What an optimal P, Q and G certificate looks like

Example 1: difluoroacetylene, in cc-pVDZ

Difluoroacetylene (C₂F₂, SMILES FC#CF, with its heavy atoms numbered from the left). Its nuclei are fixed at these points, in Å:
F1 −0.025 −1.864 0
C2 0.117 −0.588 0
C3 −0.117 0.588 0
F4 0.025 1.864 0
We keep 22 electrons in 52 localized RHF/cc-pVDZ orbitals, and freeze 8 core electrons. Filled in Hartree–Fock: 1 = sp(F1), 2 = p(F1), 3 = pz(F1), 4 = σ(F1–C2), 5 = σ(C2–C3), 6 = πz(C2–C3), 7 = π(C2–C3), 8 = σ(C3–F4), 9 = sp(F4), 10 = p(F4), 11 = pz(F4). Empty: 12 = σ*(F1–C2), 13 = σ*(C2–C3), 14 = πz*(C2–C3), 15 = π*(C2–C3), 16 = σ*(C3–F4). Outer (empty, and beyond the valence shells): 17–25 = s, px, py, pz, dxy, dyz, dz², dxz, dx²−y² on F1; 26–34 = s, px, py, pz, dxy, dyz, dz², dxz, dx²−y² on C2; 35–43 = s, px, py, pz, dxy, dyz, dz², dxz, dx²−y² on C3; 44–52 = s, px, py, pz, dxy, dyz, dz², dxz, dx²−y² on F4.

H is the Hamiltonian in these orbitals, defined by its integrals rounded to doubles, and E₀ is its lowest singlet energy, in this finite basis and not the continuum. Energies are in millihartree, measured from the Hartree–Fock energy, rounded to −274.47121 hartree. Hartree–Fock means the solution that our iterations reach, which need not be the lowest. Bounds are proved, rounding errors included, and other numbers are only computed. The bounds are rounded outwards, and the windows between them come from the printed numbers. A solve can stop short of its optimum, usually by under 0.1 millihartree, so two solves of the same program can differ slightly.

A lower bound L comes from a semidefinite program that writes H − L as a sum of squares, plus terms that vanish at this electron number and spin. The P, Q and G conditions supply the squares O†O in which O is a sum of terms a_p a_q (P), of terms a†_p a†_q (Q), or of terms a†_p a_q and a constant (G).

An upper bound comes from a trial state, for which we try two or more choices of orbitals and starting point, suggested by a rough solve of a larger program that also has squares of cubic operators, and keep the most promising. Apart from the bound, we compute the state's second-order perturbation correction, from a random sample of its terms if there are too many to sum.

A selected-CI trial state of about 1 million determinants in localized orbitals gives E₀ ≤ −618.9, and second-order perturbation theory would lower its energy by 23.5. P, Q and G give E₀ ≥ −829.3, so the window between the bounds is 210.4 wide.

Each condition splits into blocks by the spin of O. Singlet P has the terms b(p,q) = (a_p↑ a_q↓ + a_q↑ a_p↓)/√2 and b(p,p) = a_p↑ a_p↓, and singlet Q has their adjoints. Singlet G has e(p,q) = (a†_p↑ a_q↑ + a†_p↓ a_q↓)/√2. For a triplet block we show one spin component, which carries the weight of all three. Every term of G has its Hartree–Fock mean subtracted. A block's weight is the sum of its squared coefficients, its rank counts its orthogonal squares that weigh over 1 millihartree, and its slack is the mean of its squares in the trial state. The slacks add up to the window, apart from rounding. A spin multiplet of squares counts once in the rank, and in full in the weight.
block | rank | weight | slack
singlet P | 794 | 72000 | 34.73
triplet P | 649 | 170000 | 24.02
singlet Q | 32 | 4000 | 9.51
triplet Q | 5 | 700 | 2.38
singlet G | 430 | 120000 | 105.55
triplet G | 253 | 58000 | 34.13

Let Z be a block's Gram matrix, so that its squares sum to Σ Z_AB A†B over its terms A and B. A term's weight is Z_AA. Completing the square on A splits off Z_AA O†O, with O = Σ_B (Z_AB/Z_AA) B. The bound is tight only if O nearly annihilates the ground state. If Hartree–Fock dominates that state, O is built mostly of terms that annihilate Hartree–Fock, and uses the other terms X to cancel what correlation leaves. If X is nearly orthogonal to the rest of those, its best coefficient is about −Σ_B c_B ⟨X†B⟩/⟨X†X⟩, where the c_B are the coefficients of the terms that annihilate Hartree–Fock. Below, means are in the trial state, in thousandths.

Singlet P. Here are some of its heaviest terms.
term | orbitals | weight
b(22,22) | outer dyz(F1) | 680
b(52,52) | outer dx²−y²(F4) | 680
b(50,50) | outer dz²(F4) | 660
b(51,51) | outer dxz(F4) | 640
b(25,23) | outer dx²−y²(F1) and outer dz²(F1) | 540
b(23,21) | outer dz²(F1) and outer dxy(F1) | 530
b(22,21) | outer dyz(F1) and outer dxy(F1) | 440
b(52,49) | outer dx²−y²(F4) and outer dyz(F4) | 410

Complete the square on b(22,22). The largest term of O that doesn't annihilate Hartree–Fock is X = b(1,1), for sp(F1), with ⟨X†X⟩ = 987. The largest that do are these.
term B | orbitals | coefficient | ⟨B†B⟩ | ⟨X†B⟩
b(22,22) | outer dyz(F1) | 1.00 | 0.40 | −10
b(23,23) | outer dz²(F1) | 0.77 | 0.47 | −8
b(25,23) | outer dx²−y²(F1) and outer dz²(F1) | 0.48 | 0.16 | −2
b(24,24) | outer dxz(F1) | 0.37 | 0.49 | −7
b(25,25) | outer dx²−y²(F1) | 0.36 | 0.39 | −10
b(21,21) | outer dxy(F1) | 0.36 | 0.40 | −10
b(23,12) | outer dz²(F1) and σ*(F1–C2) | 0.14 | 0.20 | −6
These suggest −(−1.00·10 − 0.77·8 − 0.48·2 − 0.37·7 − 0.36·10 − 0.36·10 − 0.14·6)/987 = 0.028 for the coefficient of X, and the certificate has 0.079.
With only the terms that annihilate Hartree–Fock, ⟨O†O⟩ would be 4.2. With all its terms it is 3.8.

Complete the square on b(52,49). The largest term of O that doesn't annihilate Hartree–Fock is X = b(11,8), for pz(F4) and σ(C3–F4), with ⟨X†X⟩ = 976. The largest that do are these.
term B | orbitals | coefficient | ⟨B†B⟩ | ⟨X†B⟩
b(52,49) | outer dx²−y²(F4) and outer dyz(F4) | 1.00 | 0.12 | −8
b(51,48) | outer dxz(F4) and outer dxy(F4) | −0.95 | 0.11 | 8
b(50,49) | outer dz²(F4) and outer dyz(F4) | −0.53 | 0.038 | 5
b(47,46) | outer pz(F4) and outer py(F4) | −0.16 | 0.64 | 14
b(49,9) | outer dyz(F4) and sp(F4) | −0.12 | 1.2 | 0
b(49,8) | outer dyz(F4) and σ(C3–F4) | −0.09 | 1.5 | 0
b(49,16) | outer dyz(F4) and σ*(C3–F4) | 0.09 | 0.23 | −10
b(47,16) | outer pz(F4) and σ*(C3–F4) | 0.09 | 1.1 | −30
These suggest −(−1.00·8 − 0.95·8 − 0.53·5 − 0.16·14 − 0.09·10 − 0.09·30)/976 = 0.025 for the coefficient of X, and the certificate has 0.041.
With only the terms that annihilate Hartree–Fock, ⟨O†O⟩ would be 1.1. With all its terms it is 0.49.

Triplet P. Here are some of its heaviest terms.
term | orbitals | weight
a23↑ a3↑ | outer dz²(F1) and pz(F1) | 2200
a51↑ a11↑ | outer dxz(F4) and pz(F4) | 2000
a51↑ a10↑ | outer dxz(F4) and p(F4) | 1900
a49↑ a11↑ | outer dyz(F4) and pz(F4) | 1900
a48↑ a10↑ | outer dxy(F4) and p(F4) | 1900
a25↑ a21↑ | outer dx²−y²(F1) and outer dxy(F1) | 1900
a52↑ a10↑ | outer dx²−y²(F4) and p(F4) | 1900
a23↑ a22↑ | outer dz²(F1) and outer dyz(F1) | 1400

Complete the square on a23↑ a3↑. Its largest terms are these.
term B | orbitals | coefficient | ⟨B†B⟩
a23↑ a3↑ | outer dz²(F1) and pz(F1) | 1.00 | 0.43
a24↑ a2↑ | outer dxz(F1) and p(F1) | −0.49 | 0.67
a22↑ a4↑ | outer dyz(F1) and σ(F1–C2) | −0.29 | 1.0
a22↑ a1↑ | outer dyz(F1) and sp(F1) | 0.22 | 1.1
a17↑ a3↑ | outer s(F1) and pz(F1) | −0.17 | 2.1
a20↑ a1↑ | outer pz(F1) and sp(F1) | −0.10 | 5.1
With only the terms that annihilate Hartree–Fock, ⟨O†O⟩ would be 0.23. With all its terms it is 0.23.

Complete the square on a48↑ a10↑. Its largest terms are these.
term B | orbitals | coefficient | ⟨B†B⟩
a48↑ a10↑ | outer dxy(F4) and p(F4) | 1.00 | 0.56
a52↑ a8↑ | outer dx²−y²(F4) and σ(C3–F4) | −0.44 | 0.93
a52↑ a9↑ | outer dx²−y²(F4) and sp(F4) | 0.35 | 1.0
a50↑ a8↑ | outer dz²(F4) and σ(C3–F4) | 0.18 | 1.2
a44↑ a9↑ | outer s(F4) and sp(F4) | −0.14 | 0.50
a46↑ a9↑ | outer py(F4) and sp(F4) | −0.11 | 1.2
With only the terms that annihilate Hartree–Fock, ⟨O†O⟩ would be 0.26. With all its terms it is 0.26.

Singlet Q. Here are some of its heaviest terms.
term | orbitals | weight
b(9,9)† | sp(F4) | 310
b(8,8)† | σ(C3–F4) | 270
b(11,11)† | pz(F4) | 190
b(10,10)† | p(F4) | 190
b(11,9)† | pz(F4) and sp(F4) | 180
b(10,9)† | p(F4) and sp(F4) | 180
b(5,5)† | σ(C2–C3) | 150
b(10,8)† | p(F4) and σ(C3–F4) | 120

Complete the square on b(9,9)†. The largest term of O that doesn't annihilate Hartree–Fock is X = b(16,16)†, for σ*(C3–F4), with ⟨X†X⟩ = 976. The largest that do are these.
term B | orbitals | coefficient | ⟨B†B⟩ | ⟨X†B⟩
b(9,9)† | sp(F4) | 1.00 | 2.6 | −14
b(11,11)† | pz(F4) | 0.36 | 3.8 | −15
b(10,10)† | p(F4) | 0.36 | 3.8 | −15
b(8,8)† | σ(C3–F4) | 0.19 | 6.0 | −64
b(16,8)† | σ*(C3–F4) and σ(C3–F4) | −0.10 | 12.6 | −1
b(9,8)† | sp(F4) and σ(C3–F4) | 0.08 | 1.6 | 20
b(14,11)† | πz*(C2–C3) and pz(F4) | 0.07 | 12.6 | 0
These suggest −(−1.00·14 − 0.36·15 − 0.36·15 − 0.19·64 + 0.10·1 + 0.08·20)/976 = 0.036 for the coefficient of X, and the certificate has 0.046.
With only the terms that annihilate Hartree–Fock, ⟨O†O⟩ would be 7.0. With all its terms it is 3.4.

Triplet Q. Here are some of its heaviest terms.
term | orbitals | weight
a†16↑ a†8↑ | σ*(C3–F4) and σ(C3–F4) | 200
a†3↑ a†2↑ | pz(F1) and p(F1) | 65
a†14↑ a†3↑ | πz*(C2–C3) and pz(F1) | 16
a†15↑ a†2↑ | π*(C2–C3) and p(F1) | 15

Complete the square on a†16↑ a†8↑. The largest term of O that doesn't annihilate Hartree–Fock is X = a†46↑ a†16↑, for outer py(F4) and σ*(C3–F4), with ⟨X†X⟩ = 982. The largest that do are these.
term B | orbitals | coefficient | ⟨B†B⟩ | ⟨X†B⟩
a†16↑ a†8↑ | σ*(C3–F4) and σ(C3–F4) | 1.00 | 4.9 | 5
a†14↑ a†11↑ | πz*(C2–C3) and pz(F4) | −0.28 | 9.1 | 0
a†15↑ a†10↑ | π*(C2–C3) and p(F4) | −0.27 | 9.1 | 0
a†46↑ a†8↑ | outer py(F4) and σ(C3–F4) | −0.18 | 13.3 | 0
a†44↑ a†9↑ | outer s(F4) and sp(F4) | 0.17 | 5.8 | 0
a†47↑ a†11↑ | outer pz(F4) and pz(F4) | 0.17 | 6.8 | 0
These suggest −(1.00·5)/982 = −0.005 for the coefficient of X, and the certificate has −0.008.
With only the terms that annihilate Hartree–Fock, ⟨O†O⟩ would be 5.7. With all its terms it is 5.7.

Singlet G. Here are some of its heaviest terms.
term | orbitals | weight
e(11,50) | outer dz²(F4) → pz(F4) | 1300
e(11,51) | outer dxz(F4) → pz(F4) | 1100
e(11,49) | outer dyz(F4) → pz(F4) | 1100
e(10,48) | outer dxy(F4) → p(F4) | 1100
e(10,51) | outer dxz(F4) → p(F4) | 1100
e(2,25) | outer dx²−y²(F1) → p(F1) | 1100
e(9,44) | outer s(F4) → sp(F4) | 1000
e(11,47) | outer pz(F4) → pz(F4) | 870

Complete the square on e(11,50). The largest term of O that doesn't annihilate Hartree–Fock is X = e(50,11), for pz(F4) → outer dz²(F4), with ⟨X†X⟩ = 988. The largest that do are these.
term B | orbitals | coefficient | ⟨B†B⟩ | ⟨X†B⟩
e(11,50) | outer dz²(F4) → pz(F4) | 1.00 | 1.6 | −18
e(10,51) | outer dxz(F4) → p(F4) | 0.86 | 1.2 | −23
e(8,49) | outer dyz(F4) → σ(C3–F4) | −0.56 | 0.68 | 15
e(9,49) | outer dyz(F4) → sp(F4) | 0.42 | 0.42 | −12
e(9,47) | outer pz(F4) → sp(F4) | −0.20 | 0.29 | 6
e(9,11) | pz(F4) → sp(F4) | 0.20 | 7.9 | 0
e(47,44) | outer s(F4) → outer pz(F4) | 0.16 | 2.7 | 0
e(11,44) | outer s(F4) → pz(F4) | −0.15 | 0.19 | 1
These suggest −(−1.00·18 − 0.86·23 − 0.56·15 − 0.42·12 − 0.20·6 − 0.15·1)/988 = 0.053 for the coefficient of X, and the certificate has 0.070.
With only the terms that annihilate Hartree–Fock, ⟨O†O⟩ would be 9.5. With all its terms it is 1.4.

Complete the square on e(11,47). The largest term of O that doesn't annihilate Hartree–Fock is X = e(47,11), for pz(F4) → outer pz(F4), with ⟨X†X⟩ = 991. The largest that do are these.
term B | orbitals | coefficient | ⟨B†B⟩ | ⟨X†B⟩
e(11,47) | outer pz(F4) → pz(F4) | 1.00 | 8.2 | −38
e(9,44) | outer s(F4) → sp(F4) | 0.59 | 3.2 | −28
e(10,45) | outer px(F4) → p(F4) | 0.50 | 8.1 | −46
e(8,16) | σ*(C3–F4) → σ(C3–F4) | 0.29 | 13.4 | −39
e(8,46) | outer py(F4) → σ(C3–F4) | −0.29 | 1.8 | 21
e(11,11) | pz(F4) | −0.28 | 15.7 | 1
These suggest −(−1.00·38 − 0.59·28 − 0.50·46 − 0.29·39 − 0.29·21 − 0.28·1)/991 = 0.096 for the coefficient of X, and the certificate has 0.126.
With only the terms that annihilate Hartree–Fock, ⟨O†O⟩ would be 56.9. With all its terms it is 3.4.

Triplet G. Here are some of its heaviest terms.
term | orbitals | weight
a†3↓ a23↑ | outer dz²(F1) → pz(F1) | 940
a†11↓ a51↑ | outer dxz(F4) → pz(F4) | 800
a†2↓ a24↑ | outer dxz(F1) → p(F1) | 780
a†11↓ a49↑ | outer dyz(F4) → pz(F4) | 730
a†10↓ a48↑ | outer dxy(F4) → p(F4) | 730
a†2↓ a25↑ | outer dx²−y²(F1) → p(F1) | 730
a†10↓ a50↑ | outer dz²(F4) → p(F4) | 430
a†1↓ a25↑ | outer dx²−y²(F1) → sp(F1) | 420

Complete the square on a†3↓ a23↑. The largest term of O that doesn't annihilate Hartree–Fock is X = a†23↓ a3↑, for pz(F1) → outer dz²(F1), with ⟨X†X⟩ = 987. The largest that do are these.
term B | orbitals | coefficient | ⟨B†B⟩ | ⟨X†B⟩
a†3↓ a23↑ | outer dz²(F1) → pz(F1) | 1.00 | 0.44 | 18
a†2↓ a24↑ | outer dxz(F1) → p(F1) | 0.88 | 0.38 | −3
a†4↓ a22↑ | outer dyz(F1) → σ(F1–C2) | 0.54 | 0.19 | −2
a†1↓ a22↑ | outer dyz(F1) → sp(F1) | −0.41 | 0.30 | 2
a†1↓ a20↑ | outer pz(F1) → sp(F1) | −0.19 | 0.75 | −2
a†3↓ a17↑ | outer s(F1) → pz(F1) | −0.19 | 0.54 | −1
a†4↓ a20↑ | outer pz(F1) → σ(F1–C2) | −0.13 | 0.85 | 0
These suggest −(1.00·18 − 0.88·3 − 0.54·2 − 0.41·2 + 0.19·2 + 0.19·1)/987 = −0.014 for the coefficient of X, and the certificate has −0.024.
With only the terms that annihilate Hartree–Fock, ⟨O†O⟩ would be 1.2. With all its terms it is 0.63.

Complete the square on a†11↓ a49↑. The largest term of O that doesn't annihilate Hartree–Fock is X = a†16↓ a8↑, for σ(C3–F4) → σ*(C3–F4), with ⟨X†X⟩ = 976. The largest that do are these.
term B | orbitals | coefficient | ⟨B†B⟩ | ⟨X†B⟩
a†11↓ a49↑ | outer dyz(F4) → pz(F4) | 1.00 | 0.38 | 6
a†10↓ a48↑ | outer dxy(F4) → p(F4) | 0.84 | 0.37 | 6
a†8↓ a52↑ | outer dx²−y²(F4) → σ(C3–F4) | 0.57 | 0.19 | 4
a†9↓ a52↑ | outer dx²−y²(F4) → sp(F4) | −0.46 | 0.30 | 4
a†8↓ a50↑ | outer dz²(F4) → σ(C3–F4) | 0.43 | 0.15 | 3
a†9↓ a50↑ | outer dz²(F4) → sp(F4) | −0.31 | 0.24 | 2
These suggest −(1.00·6 + 0.84·6 + 0.57·4 − 0.46·4 + 0.43·3 − 0.31·2)/976 = −0.012 for the coefficient of X, and the certificate has −0.033.
With only the terms that annihilate Hartree–Fock, ⟨O†O⟩ would be 1.5. With all its terms it is 1.1.

Example 2: methyllithium, in 6-31G*

The definitions and methods carry over from above, with every symbol now referring to this example.

Methyllithium (CH₃Li, SMILES [Li]C). Its nuclei are fixed at these points, in Å:
Li 0 1.546 0
C 0 −0.37 0
H3 −0.502 −0.806 −0.87
H4 −0.502 −0.806 0.87
H5 1.004 −0.806 0
We keep 8 electrons in 32 localized RHF/6-31G* orbitals, and freeze 4 core electrons. Filled in Hartree–Fock: 1 = σ(Li–C), 2 = σ(C–H3), 3 = σ(C–H4), 4 = σ(C–H5). Empty: 5 = sp(Li), 6 = px(Li), 7 = pz(Li), 8 = σ*(Li–C), 9 = σ*(C–H3), 10 = σ*(C–H4), 11 = σ*(C–H5). Outer (empty, and beyond the valence shells): 12–20 = s, px, py, pz, dxy, dyz, dz², dxz, dx²−y² on Li; 21–29 = s, px, py, pz, dxy, dyz, dz², dxz, dx²−y² on C; 30 = s on H3; 31 = s on H4; 32 = s on H5.

Energies are in millihartree, measured from the Hartree–Fock energy, rounded to −47.01417 hartree.

A selected-CI trial state of about 1 million determinants in natural orbitals gives E₀ ≤ −167.5, and second-order perturbation theory would lower its energy by 0.22. P, Q and G give E₀ ≥ −200.4, so the window between the bounds is 32.9 wide.

block | rank | weight | slack
singlet P | 395 | 54000 | 6.92
triplet P | 350 | 110000 | 6.35
singlet Q | 4 | 600 | 1.23
triplet Q | 0 | under 1 | 0.00
singlet G | 138 | 33000 | 12.93
triplet G | 97 | 18000 | 5.39

Singlet P. Here are some of its heaviest terms.
term | orbitals | weight
b(27,27) | outer dz²(C) | 370
b(28,28) | outer dxz(C) | 370
b(26,26) | outer dyz(C) | 360
b(29,29) | outer dx²−y²(C) | 350
b(19,19) | outer dxz(Li) | 320
b(27,25) | outer dz²(C) and outer dxy(C) | 310
b(29,27) | outer dx²−y²(C) and outer dz²(C) | 300
b(32,32) | outer s(H5) | 300

Complete the square on b(27,27). The largest term of O that doesn't annihilate Hartree–Fock is X = b(2,2), for σ(C–H3), with ⟨X†X⟩ = 974. The largest that do are these.
term B | orbitals | coefficient | ⟨B†B⟩ | ⟨X†B⟩
b(27,27) | outer dz²(C) | 1.00 | 0.34 | −11
b(28,28) | outer dxz(C) | 0.63 | 0.33 | −10
b(26,26) | outer dyz(C) | 0.62 | 0.37 | −9
b(9,9) | σ*(C–H3) | 0.16 | 7.4 | −79
b(10,10) | σ*(C–H4) | 0.16 | 7.4 | −9
b(25,25) | outer dxy(C) | 0.13 | 0.37 | −5
b(27,11) | outer dz²(C) and σ*(C–H5) | 0.13 | 0.21 | −6
These suggest −(−1.00·11 − 0.63·10 − 0.62·9 − 0.16·79 − 0.16·9 − 0.13·5 − 0.13·6)/974 = 0.039 for the coefficient of X, and the certificate has 0.060.
With only the terms that annihilate Hartree–Fock, ⟨O†O⟩ would be 5.7. With all its terms it is 2.2.

Complete the square on b(29,27). The largest term of O that doesn't annihilate Hartree–Fock is X = b(1,1), for σ(Li–C), with ⟨X†X⟩ = 960. The largest that do are these.
term B | orbitals | coefficient | ⟨B†B⟩ | ⟨X†B⟩
b(29,27) | outer dx²−y²(C) and outer dz²(C) | 1.00 | 0.18 | −8
b(26,26) | outer dyz(C) | 0.52 | 0.37 | −12
b(28,28) | outer dxz(C) | −0.49 | 0.33 | −4
b(11,11) | σ*(C–H5) | −0.11 | 7.4 | −17
b(29,1) | outer dx²−y²(C) and σ(Li–C) | −0.10 | 1.8 | 2
b(29,9) | outer dx²−y²(C) and σ*(C–H3) | −0.10 | 0.16 | 3
These suggest −(−1.00·8 − 0.52·12 + 0.49·4 + 0.11·17 − 0.10·2 − 0.10·3)/960 = 0.011 for the coefficient of X, and the certificate has 0.032.
With only the terms that annihilate Hartree–Fock, ⟨O†O⟩ would be 1.6. With all its terms it is 0.22.

Triplet P. Here are some of its heaviest terms.
term | orbitals | weight
a31↑ a3↑ | outer s(H4) and σ(C–H4) | 1300
a29↑ a25↑ | outer dx²−y²(C) and outer dxy(C) | 1100
a29↑ a1↑ | outer dx²−y²(C) and σ(Li–C) | 1000
a26↑ a1↑ | outer dyz(C) and σ(Li–C) | 920
a25↑ a4↑ | outer dxy(C) and σ(C–H5) | 850
a27↑ a26↑ | outer dz²(C) and outer dyz(C) | 830
a28↑ a27↑ | outer dxz(C) and outer dz²(C) | 820
a29↑ a4↑ | outer dx²−y²(C) and σ(C–H5) | 780

Complete the square on a31↑ a3↑. Its largest terms are these.
term B | orbitals | coefficient | ⟨B†B⟩
a31↑ a3↑ | outer s(H4) and σ(C–H4) | 1.00 | 0.20
a10↑ a3↑ | σ*(C–H4) and σ(C–H4) | 0.43 | 2.6
a31↑ a1↑ | outer s(H4) and σ(Li–C) | −0.13 | 1.4
a8↑ a3↑ | σ*(Li–C) and σ(C–H4) | 0.11 | 9.8
a28↑ a3↑ | outer dxz(C) and σ(C–H4) | −0.10 | 1.1
a27↑ a3↑ | outer dz²(C) and σ(C–H4) | 0.09 | 1.1
a26↑ a3↑ | outer dyz(C) and σ(C–H4) | −0.09 | 1.3
With only the terms that annihilate Hartree–Fock, ⟨O†O⟩ would be 0.10. With all its terms it is 0.10.

Complete the square on a27↑ a26↑. The largest term of O that doesn't annihilate Hartree–Fock is X = a2↑ a1↑, for σ(C–H3) and σ(Li–C), with ⟨X†X⟩ = 956. The largest that do are these.
term B | orbitals | coefficient | ⟨B†B⟩ | ⟨X†B⟩
a27↑ a26↑ | outer dz²(C) and outer dyz(C) | 1.00 | 0.12 | 7
a29↑ a26↑ | outer dx²−y²(C) and outer dyz(C) | 0.51 | 0.045 | 4
a28↑ a25↑ | outer dxz(C) and outer dxy(C) | 0.49 | 0.039 | 4
a24↑ a23↑ | outer pz(C) and outer py(C) | 0.14 | 0.038 | 3
a23↑ a9↑ | outer py(C) and σ*(C–H3) | −0.12 | 0.20 | −11
a23↑ a10↑ | outer py(C) and σ*(C–H4) | 0.12 | 0.20 | 2
These suggest −(1.00·7 + 0.51·4 + 0.49·4 + 0.14·3 + 0.12·11 + 0.12·2)/956 = −0.014 for the coefficient of X, and the certificate has −0.016.
With only the terms that annihilate Hartree–Fock, ⟨O†O⟩ would be 0.57. With all its terms it is 0.03.

Singlet Q. Here are some of its heaviest terms.
term | orbitals | weight
b(4,4)† | σ(C–H5) | 170
b(1,1)† | σ(Li–C) | 44

Complete the square on b(4,4)†. The largest term of O that doesn't annihilate Hartree–Fock is X = b(11,11)†, for σ*(C–H5), with ⟨X†X⟩ = 983. The largest that do are these.
term B | orbitals | coefficient | ⟨B†B⟩ | ⟨X†B⟩
b(4,4)† | σ(C–H5) | 1.00 | 10.1 | −79
b(1,1)† | σ(Li–C) | 0.13 | 15.0 | −17
b(3,3)† | σ(C–H4) | 0.12 | 10.1 | −9
b(2,2)† | σ(C–H3) | 0.12 | 10.1 | −9
b(11,1)† | σ*(C–H5) and σ(Li–C) | 0.04 | 25.2 | 5
b(11,4)† | σ*(C–H5) and σ(C–H5) | −0.04 | 12.7 | −10
These suggest −(−1.00·79 − 0.13·17 − 0.12·9 − 0.12·9 + 0.04·5 + 0.04·10)/983 = 0.084 for the coefficient of X, and the certificate has 0.099.
With only the terms that annihilate Hartree–Fock, ⟨O†O⟩ would be 12.5. With all its terms it is 2.1.

Singlet G. Here are some of its heaviest terms.
term | orbitals | weight
e(3,31) | outer s(H4) → σ(C–H4) | 650
e(4,11) | σ*(C–H5) → σ(C–H5) | 610
e(1,29) | outer dx²−y²(C) → σ(Li–C) | 550
e(4,25) | outer dxy(C) → σ(C–H5) | 540
e(4,29) | outer dx²−y²(C) → σ(C–H5) | 510
e(1,25) | outer dxy(C) → σ(Li–C) | 490
e(3,28) | outer dxz(C) → σ(C–H4) | 490
e(3,27) | outer dz²(C) → σ(C–H4) | 480

Complete the square on e(3,31). The largest term of O that doesn't annihilate Hartree–Fock is X = e(10,3), for σ(C–H4) → σ*(C–H4), with ⟨X†X⟩ = 982. The largest that do are these.
term B | orbitals | coefficient | ⟨B†B⟩ | ⟨X†B⟩
e(3,31) | outer s(H4) → σ(C–H4) | 1.00 | 1.9 | −3
e(3,10) | σ*(C–H4) → σ(C–H4) | 0.40 | 11.8 | −79
e(3,3) | σ(C–H4) | −0.15 | 28.1 | −5
e(10,10) | σ*(C–H4) | −0.12 | 19.7 | 6
e(10,31) | outer s(H4) → σ*(C–H4) | −0.12 | 1.7 | −1
e(3,8) | σ*(Li–C) → σ(C–H4) | 0.11 | 0.67 | 6
These suggest −(−1.00·3 − 0.40·79 + 0.15·5 − 0.12·6 + 0.12·1 + 0.11·6)/982 = 0.034 for the coefficient of X, and the certificate has 0.038.
With only the terms that annihilate Hartree–Fock, ⟨O†O⟩ would be 3.7. With all its terms it is 0.26.

Complete the square on e(1,29). The largest term of O that doesn't annihilate Hartree–Fock is X = e(29,1), for σ(Li–C) → outer dx²−y²(C), with ⟨X†X⟩ = 972. The largest that do are these.
term B | orbitals | coefficient | ⟨B†B⟩ | ⟨X†B⟩
e(1,29) | outer dx²−y²(C) → σ(Li–C) | 1.00 | 1.5 | −14
e(4,25) | outer dxy(C) → σ(C–H5) | −0.53 | 1.0 | 13
e(3,26) | outer dyz(C) → σ(C–H4) | −0.37 | 0.85 | 9
e(2,26) | outer dyz(C) → σ(C–H3) | 0.37 | 0.85 | −9
e(3,25) | outer dxy(C) → σ(C–H4) | 0.27 | 0.48 | −7
e(2,25) | outer dxy(C) → σ(C–H3) | 0.27 | 0.48 | −7
e(1,27) | outer dz²(C) → σ(Li–C) | 0.24 | 0.61 | −6
These suggest −(−1.00·14 − 0.53·13 − 0.37·9 − 0.37·9 − 0.27·7 − 0.27·7 − 0.24·6)/972 = 0.034 for the coefficient of X, and the certificate has 0.055.
With only the terms that annihilate Hartree–Fock, ⟨O†O⟩ would be 11.1. With all its terms it is 0.84.

Triplet G. Here are some of its heaviest terms.
term | orbitals | weight
a†2↓ a30↑ | outer s(H3) → σ(C–H3) | 640
a†1↓ a20↑ | outer dx²−y²(Li) → σ(Li–C) | 340
a†1↓ a29↑ | outer dx²−y²(C) → σ(Li–C) | 330
a†4↓ a25↑ | outer dxy(C) → σ(C–H5) | 320
a†4↓ a29↑ | outer dx²−y²(C) → σ(C–H5) | 290
a†3↓ a28↑ | outer dxz(C) → σ(C–H4) | 280
a†3↓ a27↑ | outer dz²(C) → σ(C–H4) | 260
a†3↓ a26↑ | outer dyz(C) → σ(C–H4) | 260

Complete the square on a†2↓ a30↑. The largest term of O that doesn't annihilate Hartree–Fock is X = a†9↓ a2↑, for σ(C–H3) → σ*(C–H3), with ⟨X†X⟩ = 977. The largest that do are these.
term B | orbitals | coefficient | ⟨B†B⟩ | ⟨X†B⟩
a†2↓ a30↑ | outer s(H3) → σ(C–H3) | 1.00 | 1.1 | 3
a†2↓ a9↑ | σ*(C–H3) → σ(C–H3) | 0.38 | 7.5 | 79
a†2↓ a28↑ | outer dxz(C) → σ(C–H3) | 0.15 | 0.39 | 5
a†2↓ a27↑ | outer dz²(C) → σ(C–H3) | 0.13 | 0.36 | 3
a†2↓ a21↑ | outer s(C) → σ(C–H3) | 0.12 | 0.16 | −2
a†2↓ a17↑ | outer dyz(Li) → σ(C–H3) | −0.11 | 0.087 | −1
a†30↓ a30↑ | outer s(H3) | −0.11 | 1.0 | 0
a†2↓ a26↑ | outer dyz(C) → σ(C–H3) | 0.09 | 0.36 | 4
These suggest −(1.00·3 + 0.38·79 + 0.15·5 + 0.13·3 − 0.12·2 + 0.11·1 + 0.09·4)/977 = −0.035 for the coefficient of X, and the certificate has −0.038.
With only the terms that annihilate Hartree–Fock, ⟨O†O⟩ would be 2.2. With all its terms it is 0.15.

Complete the square on a†1↓ a20↑. The largest term of O that doesn't annihilate Hartree–Fock is X = a†21↓ a1↑, for σ(Li–C) → outer s(C), with ⟨X†X⟩ = 972. The largest that do are these.
term B | orbitals | coefficient | ⟨B†B⟩ | ⟨X†B⟩
a†1↓ a20↑ | outer dx²−y²(Li) → σ(Li–C) | 1.00 | 0.078 | −2
a†1↓ a18↑ | outer dz²(Li) → σ(Li–C) | 0.31 | 0.061 | −1
a†2↓ a17↑ | outer dyz(Li) → σ(C–H3) | −0.19 | 0.087 | 1
a†3↓ a17↑ | outer dyz(Li) → σ(C–H4) | 0.19 | 0.087 | −1
a†1↓ a21↑ | outer s(C) → σ(Li–C) | −0.18 | 0.30 | 6
a†4↓ a16↑ | outer dxy(Li) → σ(C–H5) | 0.17 | 0.091 | −1
a†1↓ a23↑ | outer py(C) → σ(Li–C) | −0.15 | 1.3 | 5
a†1↓ a14↑ | outer py(Li) → σ(Li–C) | −0.15 | 0.76 | 5
These suggest −(−1.00·2 − 0.31·1 − 0.19·1 − 0.19·1 − 0.18·6 − 0.17·1 − 0.15·5 − 0.15·5)/972 = 0.006 for the coefficient of X, and the certificate has 0.009.
With only the terms that annihilate Hartree–Fock, ⟨O†O⟩ would be 0.29. With all its terms it is 0.07.